Ground state of a quantum graph with one independent loop and four Dirichlet ends

The wires are AB, FG, FH, HJ, KL, MO of length 2; BC, HK, KM, BO, DO of length 3; CD, CE, CF, DM, HI, FO of length 6. On each, the Hamiltonian is −d²/dx². At an end marked O, ψ = 0. At the vertices A to M, ψ is continuous and its outgoing slopes add up to zero. Bound the lowest level λ₁.

Bounds are rounded outwards (lower ones down, upper ones up), and the tabulated energies are rounded up. Gaps come from the printed bounds.

The total length is 63, and cutting AB, CE, FG, HI, HJ or KL would isolate a part from O, so rearrangement onto an interval with one free end gives λ₁ ≥ π²/15876 ≥ 0.000621.

The torsion function w solves −w″ = 1. Its vertex values, named after the vertices, obey Σ(own − neighbour's)/ℓ = Σℓ/2, summed over a vertex's wires, of lengths ℓ:

A − B = 2
−3A + 7B − 2C = 24
−2B + 5C − D − E − F = 63
−C + 4D − M = 45
−C + E = 18
−C + 8F − 3G − 3H = 48
−F + G = 2
−3F + 9H − I − 3J − 2K = 39
−H + I = 18
−H + J = 2
−2H + 7K − 3L − 2M = 24
−K + L = 2
−D − 2K + 6M = 33

So (A, B, C, D, E, F, G, H, I, J, K, L, M) = (19430, 18552, 30519, 16293, 38421, 33120, 33998, 37125, 45027, 38003, 29304, 30182, 14898)/439.

wire | ℓ | w, with x from the first end | maximum | ∫w | ∫w²
AB | 2 | 19430/439 − x²/2 | 44.26 at A | 87.2 | 3801.4
BC | 3 | 18552/439 + 9295x/878 − x²/2 | 69.52 at C | 169.9 | 9810.2
CD | 6 | 30519/439 − 1054x/439 − x²/2 | 69.52 at C | 337.9 | 19565.2
CE | 6 | 30519/439 + 6x − x²/2 | 87.52 at E | 489.1 | 40045.2
CF | 6 | 30519/439 + 3501x/878 − x²/2 | 77.47 at x = 3501/878 | 452.9 | 34213.3
DM | 6 | 16293/439 + 2169x/878 − x²/2 | 40.17 at x = 2169/878 | 231.2 | 8920.9
FG | 2 | 33120/439 + 2x − x²/2 | 77.44 at G | 153.6 | 11790.3
FH | 2 | 33120/439 + 4883x/878 − x²/2 | 84.57 at H | 160.7 | 12922.6
HI | 6 | 37125/439 + 6x − x²/2 | 102.57 at I | 579.4 | 56124.1
HJ | 2 | 37125/439 + 2x − x²/2 | 86.57 at J | 171.8 | 14758.5
HK | 3 | 37125/439 − 3897x/878 − x²/2 | 84.57 at H | 229.2 | 17594.9
KL | 2 | 29304/439 + 2x − x²/2 | 68.75 at L | 136.2 | 9271.9
KM | 3 | 29304/439 − 8287x/878 − x²/2 | 66.75 at K | 153.3 | 8101.3
BO | 3 | 18552/439 − 11051x/878 − x²/2 | 42.26 at B | 65.6 | 1883.0
DO | 3 | 16293/439 − 9545x/878 − x²/2 | 37.11 at D | 57.9 | 1463.0
FO | 6 | 33120/439 − 4203x/439 − x²/2 | 75.44 at F | 244.3 | 12806.4
MO | 2 | 14898/439 − 7010x/439 − x²/2 | 33.94 at M | 34.6 | 790.7

For a positive function, the least value of −w″/w is a lower bound (Barta), so λ₁ ≥ 1/max w ≥ 0.009749. As a trial state, w gives λ₁ ≤ ∫w/∫w² ≈ 3755/263863, at most 0.01424.

Grounding one more vertex (ψ = 0 there) gives a lowest level of at most λ₂. The new torsion function peaks at 98.04 for A, 94.22 for B, 1675/21 for C, 94.35 for D, 93.93 for E, 58.80 for F, 70.60 for G, 65.76 for H, 78.17 for I, 73.66 for J, 74.81 for K, 79.61 for L and 2979/35 for M. With F grounded it has A = 5890/197, B = 5496/197, C = 8037/197, D = 5199/197, E = 11583/197, G = 2, H = 4815/197, I = 8361/197, J = 5209/197, K = 5832/197, L = 6226/197, M = 3894/197 and peaks at E, so Barta gives λ₂ ≥ 0.0170.

The energy of w is 3755/263863 ≈ 0.01423, and its variance is 63/263863 − 0.01423² ≈ 3.627×10⁻⁵. Temple's bound is 0.01423 − 3.627×10⁻⁵/(0.017 − 0.01423), so λ₁ ≥ 0.00113, no better than Barta's 0.009749. Each further step solves −v″ = w and replaces w by v. The table gives its energy and variance, and Temple's bound both with λ₂ ≥ 0.017 and with λ₂ ≥ 0.0288, which an exact count of levels proves.

step | upper | variance | lower, with 0.017 | with 0.0288 | smaller gap/upper | time so far
1 | 0.014231 | 3.627×10⁻⁵ | 0.00113 | 0.01174 | 18% | 1 ms
2 | 0.0138792 | 9.08×10⁻⁷ | 0.013588 | 0.013818 | 0.44% | 4 ms
3 | 0.01385164 | 1.045×10⁻⁷ | 0.0138184 | 0.0138446 | 0.051% | 7 ms
4 | 0.01384694 | 2.04×10⁻⁸ | 0.0138404 | 0.0138455 | 0.010% | 10 ms